Rydberg blockade on an 8-site patch of the square lattice, at detuning Δ = 1

8 atoms sit on a square grid of spacing 1 (dots are empty):
  .  .  1  .
  2  3  4  .
  .  5  6  7
  .  8  .  .
A radius of 1.2 blockades 8 pairs: 1–4, 2–3, 3–4, 3–5, 4–6, 5–6, 5–8, 6–7. No such pair may be doubly excited. In units of half the Rabi frequency, H = −Σ σˣᵢ − Δk on the allowed configurations, where k counts excited atoms and Δ = 1. Bound the lowest energy E₀.

Bounds, including those on Hψ/ψ, ⟨k⟩ and the cliques' levels, are rounded outwards (lower ones down, upper ones up). Widths come from the printed bounds.

Keeping the blockade only inside the cliques {1,4}, {2,3}, {5,8}, {6,7} enlarges the space, which can only lower the energy. Each clique is then a superatom whose drive grows as √size, with lowest level −(1 + √(1 + 4×2))/2 = −2, so E₀ ≥ −4×2 = −8.

Off-diagonal elements are ≤ 0, so E₀ ≥ min Hψ/ψ for any ψ > 0 (Barta). The N(k) configurations with k excitations leave at most F(k) atoms free to be excited. Take ψ = 1ᵏ. Then Hψ/ψ (last column) is lowest for an excited set that leaves the most free:
k | N | such a set | its free atoms | F | −k − k − F ≥
0 | 1 | {} | {1…8} | 8 | −8
1 | 8 | {1} | {2,3,5,6,7,8} | 6 | −8
2 | 20 | {1,2} | {5,6,7,8} | 4 | −8
3 | 20 | {1,2,7} | {5,8} | 2 | −8
4 | 7 | {1,2,5,7} | {} | 0 | −8
So this ψ gives E₀ ≥ −8.00. From above, ψ = 1.1ᵏ weights the rows by N×1.21ᵏ ≈ 1, 9.68, 29.3, 35.4, 15.0. The unrounded weights give ⟨k⟩ ≥ 2.594, so E₀ ≤ −(1 + 2/1.1)⟨k⟩ ≤ −7.31.

Now let ψ be any function of k. Barta gives E₀ ≥ −8 if every ratio r(k) = ψ(k+1)/ψ(k) has F(k)r(k) ≤ 8 − k − k/r(k−1). Rounding each down:
  r(0) = 8/8 → 1
  r(1) = (8 − 1 − 1/1)/6 → 1
  r(2) = (8 − 2 − 2/1)/4 → 1
  r(3) = (8 − 3 − 3/1)/2 → 1
and finally 8 − 4 − 4/1 ≈ 0 ≥ 0. This is a tridiagonal eigenproblem with squared off-diagonals (k+1)F(k) = 8, 12, 12, 8. Rayleigh's upper bound replaces F(k) by its mean (k+1)N(k+1)/N(k), giving 8, 2²×20/8 ≈ 10.0, 3²×20/20 ≈ 9.00, 4²×7/20 ≈ 5.60.

Barta's and Rayleigh's bounds, each optimized separately, with parameters counted after symmetry and widths relative to the 3.5032 that driving provably gains below −4:
  ψ(k), from the two tridiagonal eigenvalues (4 parameters): [−8.0000, −7.3232], 19%
  a factor per excited atom (2 parameters): [−8.0000, −7.4703], 15%
  × a function of k (5 parameters): [−7.8928, −7.4717], 12%
  × a factor per free atom (6 parameters): [−7.6555, −7.5002], 4.4%
  × pair factors at distance 2 in the blockade graph (8 parameters): [−7.6035, −7.5010], 2.9%
  eigenvector (all 56 configurations): [−7.5033, −7.5032]

Elsewhere ψ(k) gives [−1.80, −1.72] at Δ = −4, [−5.66, −5.09] at Δ = 0, [−10.93, −10.27] at Δ = 2 and [−80.40, −80.27] at Δ = 20. For large Δ the ends approach −4Δ − 8/Δ and −4Δ − 5.60/Δ.